A moment hierarchy for spins 1 and 3/2 on a pair of 6-rings joined by one bond

Sites 1, 2, 3, 5…9, 11, 12 have spin s = 3/2; sites 4, 10 have spin s = 1. H = Σ J Sᵢ·Sⱼ over 13 bonds:
J = 2 on 1–7, 3–4, 4–5, 9–10, 10–11
J = 1 on 1–2, 1–6, 2–3, 5–6, 7–8, 7–12, 8–9, 11–12
It has 9,437,184 states and 8 site symmetries. Enclose its ground-state energy E₀.

Bounds are rounded outwards (lower ones down, upper ones up). Gaps and percentages come from the printed bounds.

Luttinger–Tisza. As a matrix, J + diag(μ) ⪰ 0 for μ = 4 on {1,7}, 2 on {2,6,8,12}, 2.46 on {3,5,9,11} and 5.48 on {4,10}. Then H + ½Σ μSᵢ² is a sum of squares, and E₀ ≥ −½Σ μ s(s+1) = −½(2×4×3.75 + 4×2×3.75 + 4×2.46×3.75 + 2×5.48×2) ≥ −59.410. With s² instead, unentangled states have ⟨H⟩ ≥ −34.550.

Or split H into solvable pieces and their symmetry images, and add up the minima. S(A) sums the spins on the sites A:
  S₁·S(2,6,7) ≥ −(3/2)×(9/2 + 1) = −8.25; likewise S₇·S(1,8,12)
  S₃·S(2,4) ≥ −(3/2)×(5/2 + 1) = −5.25; likewise S₅·S(4,6), S₉·S(8,10) and S₁₁·S(10,12)
  S₄·S(3,5) ≥ −1×(3 + 1) = −4; likewise S₁₀·S(9,11)
Pairs in several pieces get their full J: 2×1 = 2 on 1–7, 3–4 (and pairs equivalent by symmetry). So E₀ ≥ −2×8.25 − 4×5.25 − 2×4 = −45.5. Luttinger–Tisza's optimum would make S₁·S(2,6,7) ≈ −11.2, below its minimum.

From above, couple spins of sizes a and b to c (a ⊗ b → c), step by step. In a coupled state Sᵢ acts as gᵢS(A) (projection theorem), with g = 1 at first. Joining A to B adds the energy K times the product S(A)·S(B), where K = Σ J gᵢgⱼ over the bonds between them:
  Align S(2,6) to 3: g = 1/2.
  Align S(3,5) to 3: g = 1/2.
  Align S(8,12) to 3: g = 1/2.
  Align S(9,11) to 3: g = 1/2.
  S(3,5) with S₄, 3 ⊗ 1 → 2: product (6 − 12 − 2)/2 = −4, K = 2×2×(1/2) = 2, energy −8; g scales by (12 − 4)/6 = 4/3 and −1/3.
  S(2,6) with S(3,4,5), 3 ⊗ 2 → 1: product (2 − 12 − 6)/2 = −8, K = 2×1×(1/2)×(2/3) = 2/3, energy −16/3; g scales by (12 − 8)/2 = 2 and −1.
  S(2…6) with S₇, 1 ⊗ 3/2 → 5/2: product (8.75 − 2 − 3.75)/2 = 1.5, K = 0, energy 0; g scales by (2 + 1.5)/8.75 = 2/5 and 3/5.
  S(9,11) with S₁₀, 3 ⊗ 1 → 2: product (6 − 12 − 2)/2 = −4, K = 2×2×(1/2) = 2, energy −8; g scales by (12 − 4)/6 = 4/3 and −1/3.
  S₁ with S(2…7), 3/2 ⊗ 5/2 → 1: product (2 − 3.75 − 8.75)/2 = −5.25, K = 2×1×(2/5) + 2×(3/5) = 2, energy −10.5; g scales by (3.75 − 5.25)/2 = −3/4 and 7/4.
  S(1…7) with S(8,12), 1 ⊗ 3 → 2: product (6 − 2 − 12)/2 = −4, K = 2×1×(1/2)×(21/20) = 1.05, energy −4.2; g scales by (2 − 4)/6 = −1/3 and 4/3.
  S(1…8,12) with S(9,10,11), 2 ⊗ 2 → 0: product (0 − 6 − 6)/2 = −6, K = 2×1×(2/3)×(2/3) = 8/9, energy −16/3.
So E₀ ≤ −2×8 − 2×16/3 − 10.5 − 4.2 = −1241/30, with S = 0.

Matrix-product states of spin 0 keeping 10 and 30 multiplets (0.4 s) certify E₀ ≤ −43.257 and −43.257. From below, minimize ⟨H⟩ over moments that obey ⟨O†O⟩ ≥ 0 for O in a growing span of operators, and two commutator conditions that any ground state meets. Quadratics are Sᵢ·Sⱼ, Sᵢ×Sⱼ and the symmetric traceless tensors SᵢᵃSⱼᵇ (also with i = j). Gaps are relative to the best trial energy, −43.257:
  the identity and the 12 spins, which is Luttinger–Tisza with the best μ (19 moments, <0.1 s): E₀ ≥ −59.409, gap 37%
  + quadratics on the 13 bonds (109 moments, <0.1 s): E₀ ≥ −44.025, gap 1.8%
  + quadratics on 29 pairs within distance 2 (253 moments, 0.1 s): E₀ ≥ −43.604, gap 0.80%
  + quadratics on all 66 pairs (441 moments, 0.3 s): E₀ ≥ −43.498, gap 0.56%
  + ⟨[H, Sᵢ·Sⱼ×Sₖ]⟩ = 0 (441 moments, 0.2 s): E₀ ≥ −43.463, gap 0.48%
  + ⟨[O†, [H, O]]⟩ ≥ 0 (441 moments, 0.8 s): E₀ ≥ −43.401, gap 0.33%
  + Sᵢ(Sⱼ·Sₖ) and Sᵢ·Sⱼ×Sₖ on connected sites (871 moments, 1 s): E₀ ≥ −43.291, gap 0.079%
So −3.6076 ≤ E₀/12 ≤ −3.6047. Entanglement gains at least −34.55 + 43.257 = 8.707, and the enclosure's width, 0.034, is 0.39% of that.

The quadratics gain 15.911 in reaching −43.498. That bound falls to −44.462 (6% of the gain lost) without Sᵢ·Sⱼ, falls to −51.091 (48% of the gain lost) without Sᵢ×Sⱼ and falls to −43.520 (under 1% of the gain lost) without the tensors.

Uncertified mean ⟨Sᵢ·Sⱼ⟩ in the last relaxation (trial state in brackets), for 33 of the 66 pairs:
  distance 1: −2.51 (−2.51) on 4 pairs like 1–2, −2.80 (−2.80) on 1–7, −3.00 (−2.99) on 4 pairs like 2–3, −1.95 (−1.95) on 4 pairs like 3–4
  distance 2: 1.89 (1.90) on 4 pairs like 1–3, 1.89 (1.89) on 4 pairs like 1–8, 1.35 (1.35) on 4 pairs like 2–4
  distance 3: −1.10 (−1.10) on 2 pairs like 1–4
  distance 4: 0.95 (0.96) on 2 pairs like 1–10
  distance 5: −0.87 (−0.88) on 4 pairs like 2–10
The pieces' gap of 5.2% arises as the trial state's unrounded correlations give S₁·S(2,6,7) ≈ −7.83 against −8.25, S₃·S(2,4) ≈ −4.95 against −5.25 and S₄·S(3,5) ≈ −3.91 against −4.

With ⟨H⟩ at most the trial energy, quadratics and commutators certify that in any ground state ⟨Sᵢ·Sⱼ⟩, averaged over the 4 pairs like 1–2, is in [−2.59, −2.42], below the unentangled limit −2.25. Likewise S(S+1) ≤ 0.9, so the total spin is 0. As no loop is frustrated, Lieb–Mattis agrees.